⁹⁶Cd in the p1/2–g9/2 shell model with a Gaussian force, spin 2

⁹⁶Cd is modelled as ten protons and ten neutrons outside an inert ⁷⁶Sr core, in the finite basis of the orbits 1p1/2 and 0g9/2 at ε = 0 and 0.9 MeV. They interact only through the force v exp(−r₁₂²/b²), for oscillator orbitals of length b, with v = −36, −24, 12 and 60 MeV in triplet-even, singlet-even, triplet-odd and singlet-odd states. Bound E, the lowest of the 28 levels with spin I = 2 and either parity.

Bounds are rounded outwards (lower ones down, upper ones up). Gaps come from the printed numbers.

Diagonal elements of the interaction V, in MeV:
p1/2–p1/2, J = 0, 1: −0.45, −1.20
p1/2–g9/2, J = 4, 5: −1.20, −0.36 (T = 0) and 0.30, −0.26 (T = 1)
g9/2–g9/2, J = 0…9: −0.95, 1.08, −0.30, 0.16, −0.09, −0.16, 0.01, −0.53, 0.08, −2.03
Between J = 0 pairs in p1/2, g9/2, V ≈ [−0.45, −0.46; −0.46, −0.95].

Average over all determinants of protons (p1/2)² (g9/2)⁸, neutrons (p1/2)² (g9/2)⁸. Pair counts times means of the unrounded V, isospin 0 then 1, are 3·(−1.20222) + 3·(−0.44953) for p1/2–p1/2, 16·(−0.73480) + 48·(−0.01222) for p1/2–g9/2 and 35.2·(−0.79808) + 84.8·(−0.03945) for g9/2–g9/2. With Σε = 14.4, this centroid, taken without regard to spin, is −34.34.

H is the sum over 190 pairs of V + (ε₁ + ε₂)/19, whose lowest eigenvalues, with their (J, T), are at least −1.934 (9⁺, 0), −1.321 (1⁺, 0), −1.154 (0⁺, 1), −1.149 (4⁻, 0), −0.437 (7⁺, 0), −0.311 (5⁻, 0) and −0.217 (5⁻, 1). So E ≥ 190·(−1.934) ≥ −367.46. By Yang's bound one pair state holds at most 20·6/(2·24) = 5/2 pairs, so filling the multiplets gives E ≥ (95/2)·(−1.934) + (15/2)·(−1.321) + (15/2)·(−1.154) + (45/2)·(−1.149) + (75/2)·(−0.437) + (55/2)·(−0.311) + 40·(−0.217) ≥ −169.90.

Minimizing ⟨H⟩ over two-body density matrices that obey necessary conditions gives a lower bound. Coupled to good angular momentum, the matrix has 18 entries, with ⟨I²⟩ = 6 (which fixes the spin only on average). D, Q and G require ⟨O†O⟩ ≥ 0 for O = aa, a†a† and a†a, and T1 and T2 require ⟨O†O + OO†⟩ ≥ 0 for a†a†a† and a†a†a, in blocks labelled by the rank, parity and isospin of O. Where a row's optimum clearly violates a block not yet imposed, one is named.
conditions | blocks, largest size | E ≥ | gap | violated eigenvalue | time
D | 14, 2 | −287.65 | 8316% | G(1⁺, 1): −9.3 | 10 ms
DQ | 28, 2 | −40.98 | 121% | G(9⁺, 0): −0.17 | 20 ms
DG | 38, 2 | −40.00 | 88% | Q(1⁺, 0): −0.28 | 30 ms
DQG | 52, 2 | −38.64 | 43% | T2(11/2⁺, 1/2): −0.052 | 40 ms
+T1 | 93, 5 | −38.64 | 43% | T2(11/2⁺, 1/2): −0.052 | 90 ms
+T2 | 140, 16 | −37.95 | 20% | – | 0.2 s
From above, diagonalization in the better parity sector (176 states, 0.2 s) gives −37.35. So −37.95 ≤ E ≤ −37.35 MeV, with the lower bound from the +T2 row, whose own certificate isn't printed. Gaps to that upper bound are shares of 3.01 MeV, the trial state's gain below the centroid.

In the trial state, the DQG certificate's squares make up its gap of 1.29 MeV (G 87%, Q 13%). Of its 24 G blocks, these matter most. Listed, from unrounded values, are the lowest eigenvalue at the DQ optimum, the MeV lost if the block is dropped, its squares' value in the trial state, and the main transitions in its leading square.
block | eigenvalue | loss | value | transitions
(9⁺, 0) | −0.17 | 0.37 | 0.76 | 100% g9/2→g9/2
(5⁻, 0) | −0.09 | 0.20 | 0.10 | 84% g9/2→p1/2, 16% p1/2→g9/2
(0⁺, 1) | 0.06 | 0.18 | 0.01 | 56% g9/2→g9/2, 44% p1/2→p1/2

The orbits' occupations (uncertified), and the number of pairs in the fullest J = 0 isotriplet:
optimum | p1/2 | g9/2 | pairs
DQ | 3.87 | 16.13 | 5.70
DQG | 3.87 | 16.13 | 4.02
+T1 | 3.87 | 16.13 | 4.02
+T2 | 3.92 | 16.08 | 3.56
diagonalization | 3.97 | 16.03 | 3.02

The lowest level of each of these spins, with the same H, has these two lower bounds and upper bound:
I | DQG | +T2 | E ≤
0 | −38.47 | −37.90 | −37.70
2 | −38.64 | −37.95 | −37.35
4 | −38.80 | −37.98 | −37.08
6 | −38.93 | −38.04 | −36.89
8 | −39.05 | −38.07 | −36.80
10 | −39.05 | −38.06 | −36.79
These figures can't order I = 2, 4, 6, 8 or 10 against I = 0. A mixture of the I = 0 and 10 trial states has the same ⟨I²⟩ as I = 2 and an energy of at most −37.65, so no further positivity condition could lift that spin's bound above that energy.